Squares of spin sums for a Heisenberg magnet on two triangles that share a side

Site i has spin sᵢ and spin vector Sᵢ (ħ = 1). Enclose the lowest eigenvalue E₀ of
  (a) H = 2S₁·S₂ + S₁·S₃ + 2S₂·S₃ + 4S₂·S₄ + 4S₃·S₄, with spin 3/2 on sites 1 and 4; 5/2 on sites 2 and 3
  (b) H = 2S₁·S₂ + 2S₁·S₃ + 2S₂·S₃ + S₂·S₄ + S₃·S₄, with all spins 1

Bounds are rounded outwards (lower ones down, upper ones up). Percentages come from the rounded numbers as printed, and those for product states are rounded up.

(a) Each Sᵢ² is a number, so any diagonal may be added to the matrix of couplings. The diagonal (4, 3, 2, 10) makes it positive semidefinite:
  2H + 4S₁² + 3S₂² + 2S₃² + 10S₄² = (1/4)(4S₁ + 2S₂ + S₃)² + (1/8)(4S₂ + 3S₃ + 8S₄)² + (1/2)(S₃ + 2S₄)² + (1/8)S₃².
So E₀ ≥ −[4·(15/4) + 3·(35/4) + 2·(35/4) + 10·(15/4)]/2 = −385/8 = −48.125. Not every square can vanish:
  (S₃ + 2S₄)² ≥ 11/4. With A = S₃ and B = S₄ it equals 2(A + B)² − A² + 2B², which is least when A + B, A and B have the spins 1, 5/2 and 3/2.
  S₃² ≥ 35/4, as its spin is at least 5/2.
This adds [(1/2)·(11/4) + (1/8)·(35/4)]/2, and E₀ ≥ −3001/64 ≥ −46.8907.

For an upper bound, take coherent spins in a plane, with sites 1 to 4 at 0°, 210°, 150°, 0°. Each bond gives its coupling times sᵢsⱼ times a cosine. Leaving out any zeros, ⟨H⟩ = (15/2)·(−√3/2) + (15/4)·(−√3/2) + (25/2)·(1/2) + 15·(−√3/2) + 15·(−√3/2) = 25/4 − 165√3/8 ≤ −29.4735. For classical vectors of lengths sᵢ the same identity gives H ≥ −251/8, so no product state is more than 6.5% deeper.

To do better, take the state with
  S₁ + S₄ (spin 3) and S₂ + S₃ (spin 5) coupled to spin 2 up, with scalar product −18 and ⟨S₁ᶻ⟩ = ⟨S₄ᶻ⟩ = −1, ⟨S₂ᶻ⟩ = ⟨S₃ᶻ⟩ = 2
In a group of sites at its largest spin p, Sᵢ acts as sᵢ/p times the group's spin, and an inner bond gives sᵢsⱼ. The moments follow from a rule: if spins p and q are coupled to total spin S with Sᶻ = S, the first has the mean z component [S(S+1) + p(p+1) − q(q+1)]/(2S + 2). This gives ⟨H⟩ = 2·(−9/2) − 9/2 + 2·(25/4) + 4·(−9/2) + 4·(−9/2) = −37.

Hence −46.8907 ≤ E₀ ≤ −37, a gap of 27% of the trial energy's depth below the spectrum's mean (at 0). Numerically (uncertified) E₀ ≈ −39.3931, so the lower bound has 76% of the slack.

(b) The diagonal (3, 2, 2, 3/2) makes the couplings positive semidefinite:
  2H + 3S₁² + 2S₂² + 2S₃² + (3/2)S₄² = (1/3)(3S₁ + 2S₂ + 2S₃)² + (1/6)(2S₂ + 2S₃ + 3S₄)².
So E₀ ≥ −[3·2 + 2·2 + 2·2 + (3/2)·2]/2 = −17/2 = −8.5. Also
  (3S₁ + 2S₂ + 2S₃)² ≥ 2. With A = S₁ and B = S₂ + S₃ it equals 6(A + B)² + 3A² − 2B², which is least when the spins are 0, 1 and 1.
  (2S₂ + 2S₃ + 3S₄)² ≥ 2. With A = S₂ + S₃ and B = S₄ it equals 6(A + B)² − 2A² + 3B², which is least when the spins are 0, 1 and 1.
This adds [(1/3)·2 + (1/6)·2]/2, and E₀ ≥ −8.

For an upper bound, take coherent spins in a plane, with sites 1 to 4 at 0°, 210°, 150°, 0°. Then ⟨H⟩ = 2·(−√3/2) + 2·(−√3/2) + 2·(1/2) − √3/2 − √3/2 = 1 − 3√3 ≤ −4.1961. For classical vectors the same identity gives H ≥ −17/4, so no product state is more than 1.3% deeper.

To do better, take the state with
  S₁ + S₄ (spin 2) and S₂ + S₃ (spin 2) coupled to spin 0, with scalar product −6
This gives ⟨H⟩ = 2·(−3/2) + 2·(−3/2) + 2 − 3/2 − 3/2 = −7.

Hence −8 ≤ E₀ ≤ −7, a gap of 14% of the trial energy's depth below the spectrum's mean (at 0). Numerically E₀ ≈ −7.0000, so the lower bound has all of the slack.